Does a stack of three dielectric layers reflect at every angle up to 45°?

An infinite stack of period 1 has thicknesses d = 0.1, 0.1 and 0.8 and permittivities ε = 12.5, 20 and 2.5. Let ν be the period over the vacuum wavelength, and λ = (2πν)². Light that has angle θ in vacuum obeys −(p u′)′ = λ w u, with p = 1 and w = ε − sin²θ for TE waves, or p = 1/ε and w = 1 − sin²θ/ε for TM waves. The first gap runs from ν₁ to ν₂. Is any frequency in it for both polarizations and all θ ≤ 45°?

Bounds are rounded outwards (lower ones down, upper ones up). Percentages come from the printed numbers.

As θ grows w falls, so by min–max every edge rises, and only ν₂ at 0° and ν₁ at 45° matter. At 0° the two polarizations have the same bands, so start there with TE. The edges are the two lowest antiperiodic eigenvalues λⱼ = 1/xⱼ, and by Hadamard's theorem the period's transfer matrix has (2 + tr T)/4 = Π(1 − λxⱼ). A layer with r = d/p, m = wd and φ² = λrm multiplies (u, pu′) by [[cos φ, r sin φ/φ], [−λm sin φ/φ, cos φ]]. The running product T is a power series with exact rational coefficients, shown here cut short and rounded:

through layer | r | m | T₁₁ | T₁₂ | T₂₁ | T₂₂
1 | 0.1 | 1.25 | 1 − 0.0625λ + 0.00065104λ² | 0.1 − 0.0020833λ | −1.25λ + 0.026042λ² | 1 − 0.0625λ + 0.00065104λ²
2 | 0.1 | 2 | 1 − 0.2875λ + 0.015339λ² | 0.2 − 0.021667λ | −3.25λ + 0.34271λ² | 1 − 0.3625λ + 0.019401λ²
3 | 0.8 | 2 | 1 − 3.6875λ + 1.3195λ² | 1 − 0.685λ | −5.25λ + 4.0510λ² | 1 − 1.5625λ + 0.56607λ²

The full, unrounded product has
(2 + tr T)/4 ≈ 1 − 1.3125 λ + 0.4713932 λ² − 0.06702253 λ³ + 0.005102983 λ⁴ − 0.0002418232 λ⁵ + …

The xⱼ are the Green's operator's eigenvalues, all positive, and Newton's identities give its traces sₙ = Σ xⱼⁿ:
s₁ = Σr Σm/4 = 1×5.25/4 = 1.3125
s₂ ≈ 1.3125 s₁ − 0.4713932 × 2 ≈ 0.7798699
s₃ ≈ 1.3125 s₂ − 0.4713932 s₁ + 0.06702253 × 3 ≈ 0.6059433
s₄ ≈ 1.3125 s₃ − 0.4713932 s₂ + 0.06702253 s₁ − 0.005102983 × 4 ≈ 0.4952304
s₅ ≈ 1.3125 s₄ − 0.4713932 s₃ + 0.06702253 s₂ − 0.005102983 s₁ + 0.0002418232 × 5 ≈ 0.4111327

Since x₁ ≤ s₁, ν₁ ≥ 0.138 (Lyapunov, Krein). The ratio sₙ/sₙ₋₁ bounds x₁ from below, being a weighted mean of the xⱼ. Likewise the roots of (s₃ − xs₂)(s₅ − xs₄) = (s₄ − xs₃)² are Ritz values, and bound x₁ and x₂ from below. From these s₂ to s₅, x² − 1.07877x + 0.203169 ≈ 0, so x₁ ≥ 0.83564 and x₂ ≥ 0.243. Each leaves less of s₅ for the other: x₁⁵ + x₂⁵ ≤ s₅, with x₂ ≤ x₁, gives x₁ ≤ 0.83680 and x₂ ≤ 0.326. The exact traces confirm all four. Without rounding, in terms of ν = 1/(2π√x), and ending at other traces, against a true gap of about 0.13063 (uncertified, from the roots of 2 + tr T):

last trace | ν₁ | ν₂ | share of the gap proved
1 | ≥ 0.138 | ≥ 0.196 | none
2 | [0.169, 0.207] | ≥ 0.201 | none
3 | [0.1730, 0.1806] | ≥ 0.221 | 30.9%
4 | [0.1737, 0.1753] | [0.244, 0.454] | 52.6%
5 | [0.17398, 0.17411] | [0.279, 0.323] | 80.3%
6 | [0.1740113, 0.1740186] | [0.2979, 0.3076] | 94.8%
7 | [0.1740131, 0.1740136] | [0.3033, 0.3052] | 99.0%
8 | [0.1740132, 0.1740133] | [0.30439, 0.30474] | 99.8%
9 | [0.1740132, 0.1740133] | [0.304595, 0.304658] | 99.96%

For TM at 45°:

through layer | r | m | T₁₁ | T₁₂ | T₂₁ | T₂₂
1 | 1.25 | 0.096 | 1 − 0.06λ + 0.0006λ² | 1.25 − 0.025λ | −0.096λ + 0.00192λ² | 1 − 0.06λ + 0.0006λ²
2 | 2 | 0.0975 | 1 − 0.3495λ + 0.018114λ² | 3.25 − 0.331875λ | −0.1935λ + 0.020299λ² | 1 − 0.279375λ + 0.014433λ²
3 | 2 | 0.64 | 1 − 1.3765λ + 0.43322λ² | 5.25 − 3.3973λ | −0.8335λ + 0.50435λ² | 1 − 2.9994λ + 0.91763λ²

The full, unrounded product has
(2 + tr T)/4 ≈ 1 − 1.09397 λ + 0.337713 λ² − 0.0414425 λ³ + 0.00272444 λ⁴ − 0.000111477 λ⁵ + …

s₁ = Σr Σm/4 = 5.25×0.8335/4 = 1.09396875
s₂ ≈ 1.09397 s₁ − 0.337713 × 2 ≈ 0.521343
s₃ ≈ 1.09397 s₂ − 0.337713 s₁ + 0.0414425 × 3 ≈ 0.325214
s₄ ≈ 1.09397 s₃ − 0.337713 s₂ + 0.0414425 s₁ − 0.00272444 × 4 ≈ 0.214149
s₅ ≈ 1.09397 s₄ − 0.337713 s₃ + 0.0414425 s₂ − 0.00272444 s₁ + 0.000111477 × 5 ≈ 0.143626

From these s₂ to s₅, x² − 0.89002x + 0.14443 ≈ 0, so x₁ ≥ 0.67653 and x₂ ≥ 0.213. Then x₁ ≤ 0.67793 and x₂ ≤ 0.286. The exact traces confirm all four. Without rounding, in terms of ν = 1/(2π√x), and ending at other traces, against a true gap of about 0.130916:

last trace | ν₁ | ν₂ | share of the gap proved
1 | ≥ 0.152 | ≥ 0.215 | none
2 | [0.187, 0.231] | ≥ 0.222 | none
3 | [0.1919, 0.2016] | ≥ 0.241 | 30.1%
4 | [0.1929, 0.1951] | [0.263, 0.491] | 51.9%
5 | [0.19329, 0.19350] | [0.297, 0.345] | 79.1%
6 | [0.193346, 0.193360] | [0.317, 0.328] | 94.4%
7 | [0.1933494, 0.1933503] | [0.3229, 0.3249] | 99.0%
8 | [0.1933496, 0.1933498] | [0.32402, 0.32437] | 99.8%
9 | [0.1933496, 0.1933497] | [0.324221, 0.324285] | 99.97%

So ν₁ at 45° lies in [0.1933496, 0.1933497] for TM, and nine traces likewise put it in [0.1792, 0.1793] for TE, against [0.304595, 0.304658] for ν₂ at 0°. Hence 0.1933497 < ν < 0.304595 is in the gap throughout, which is 85% of the gap proved at 0°.